Necessary and sufficient conditions for the well e^(−r) + r e^(−4r) to bind

In the continuum in three dimensions, H = −∇² − g v(r) (ħ = 1, mass ½), with v(r) = e^(−r) + r e^(−4r). For angular momenta ℓ = 0, 1, 2, 3, 5, 6 and 15, bound the coupling at which the first bound state appears.

Bounds and their coefficients are rounded outwards (lower bounds down, sufficient couplings up). The table of lower bounds and the errors come from the printed numbers.

With t = ln r and λ = ℓ + ½, a sector binds exactly when some w(t), which stands for √r times the radial function, has ∫(w′² + λ²w²) dt < g∫q w² dt, where q = r²v. Hölder's inequality and the sharp Sobolev inequality on the line then require g^p I(p) ≥ C(2λ)^(2p−1), with I(p) = ∫q^p dt and C = p^p Γ(p)²/((p − 1)^(p−1) Γ(2p)) (Glaser–Martin–Grosse–Thirring). p = 1 is Bargmann's condition.

I(1) = ∫ [r e^(−r) + r²e^(−4r)] dr = 1 + 1/32 = 33/32 = 1.03125, so g ≥ 64λ/33
I(5/4) = ∫ r^(3/2) (e^(−r) + r e^(−4r))^(5/4) dr ≈ 0.787447, so g ≥ 3.1216λ^(6/5)
I(3/2) = ∫ r²(e^(−r) + r e^(−4r))^(3/2) dr ≈ 0.6149143, so g ≥ 3.5315λ^(4/3)
I(2) = ∫ [r³e^(−2r) + 2r⁴e^(−5r) + r⁵e^(−8r)] dr = 3/8 + 48/3125 + 15/32768 ≈ 0.390818, so g ≥ 3.6941λ^(3/2)
I(3) = ∫ [r⁵e^(−3r) + 3r⁶e^(−6r) + 3r⁷e^(−9r) + r⁸e^(−12r)] dr = 40/243 + 5/648 + 560/1594323 + 35/4478976 ≈ 0.172684, so g ≥ 3.4675λ^(5/3)
I(4) = ∫ [r⁷e^(−4r) + 4r⁸e^(−7r) + 6r⁹e^(−10r) + 4r¹⁰e^(−13r) + r¹¹e^(−16r)] dr ≈ 0.0811269, so g ≥ 3.2151λ^(7/4)
I(6) = ∫ [r¹¹e^(−6r) + 6r¹²e^(−9r) + 15r¹³e^(−12r) + 20r¹⁴e^(−15r) + 15r¹⁵e^(−18r) + 6r¹⁶e^(−21r) + r¹⁷e^(−24r)] dr ≈ 0.0195451, so g ≥ 2.8747λ^(11/6)
p → ∞ is Hardy's bound. q peaks at r ≈ 1.97, where dq/dr = −r(r − 2)e^(−r) − r²(4r − 3)e^(−4r) vanishes, and q ≤ 0.54412 gives g ≥ 1.8378λ².

The resulting lower bounds on g are:
ℓ | p = 1 | 5/4 | 3/2 | 2 | 3 | 4 | 6 | ∞
0 | 0.969 | 1.358 | 1.4014 | 1.30 | 1.09 | 0.955 | 0.806 | 0.459
1 | 2.90 | 5.07 | 6.06 | 6.78 | 6.81 | 6.53 | 6.04 | 4.13
2 | 4.84 | 9.37 | 11.9 | 14.6 | 15.96 | 15.980 | 15.42 | 11.4
3 | 6.78 | 14.0 | 18.7 | 24.1 | 27.97 | 28.79 | 28.57 | 22.5
5 | 10.6 | 24.1 | 34.2 | 47.6 | 59.4 | 63.5 | 65.452 | 55.5
6 | 12.6 | 29.5 | 42.8 | 61.2 | 78.5 | 85.0 | 88.90 | 77.6
15 | 30.0 | 83.7 | 136 | 225 | 334 | 389 | 437 | 441

As v never rises, the s wave also needs √g ∫√v dr ≥ π/2 (Calogero–Cohn), and ∫√v dr ≈ 2.03995 gives g ≥ 0.59. Martin's s-wave condition is g² ∫v dr ∫r²v dr ≥ 1. Here ∫v dr = 1 + 1/16 = 17/16 = 1.0625 and ∫r²v dr = 2 + 3/128 = 259/128 ≈ 2.02344, so g ≥ 0.68.

Any trial w gives a sufficient coupling, the left side's integral over the right's. Calogero's has a kink at r = R, and the Sobolev optimizers are smooth.
ℓ = 0: √min(r/R, R/r) with R = 1.8 gives 1/0.60962, or 1.65. √sech(ln(r/1.7)) gives (3π/8)/0.834250, or 1.4122.
ℓ = 1: min(r/R, R/r)^(3/2) with R = 1.9 gives 3/0.31237, or 9.61. sech²(3 ln(r/1.7)/4) gives (24/5)/0.685843, or 6.999.
ℓ = 2: min(r/R, R/r)^(5/2) with R = 1.9 gives 5/0.20398, or 24.6. sech²(5 ln(r/1.8)/4) gives 8/0.495521, or 16.145.
ℓ = 3: min(r/R, R/r)^(7/2) with R = 1.9 gives 7/0.15001, or 46.7. sech³(7 ln(r/1.9)/6) gives (64/5)/0.441921, or 28.965.
ℓ = 5: min(r/R, R/r)^(11/2) with R = 2 gives 11/0.097414, or 113.0. sech⁵(11 ln(r/1.9)/10) gives (512/21)/0.371623, or 65.607.
ℓ = 6: min(r/R, R/r)^(13/2) with R = 2 gives 13/0.082778, or 157.1. sech⁸(13 ln(r/1.9)/16) gives (32768/935)/0.391069, or 89.62.
ℓ = 15: min(r/R, R/r)^(31/2) with R = 2.1 gives 31/0.034903, or 889. sech⁸(31 ln(r/2)/16) gives (1015808/12155)/0.175770, or 475.5.

A validated node count gives the true thresholds, and relative errors are measured from the middle of its interval. The table has them for the better upper bound and for the best finite p above. Its last columns share out the latter's loss, unless that is negligible, between the two inequalities, in the true state (uncertified).
ℓ | between | upper bound's error | p | its error | Hölder's share | Sobolev's
0 | 1.41016 and 1.41017 | 0.14% | 3/2 | 0.62% | 85% | 15%
1 | 6.9230 and 6.9231 | 1.1% | 3 | 1.6% | 63% | 37%
2 | 16.0782 and 16.0783 | 0.42% | 4 | 0.61% | 62% | 38%
3 | 28.8974 and 28.8975 | 0.23% | 4 | 0.37% | 64% | 36%
5 | 65.5508 and 65.5509 | 0.086% | 6 | 0.15% | 64% | 36%
6 | 89.388 and 89.389 | 0.26% | 6 | 0.55% | 56% | 44%
15 | 469.32 and 469.33 | 1.3% | 6 | 6.9% | 53% | 47%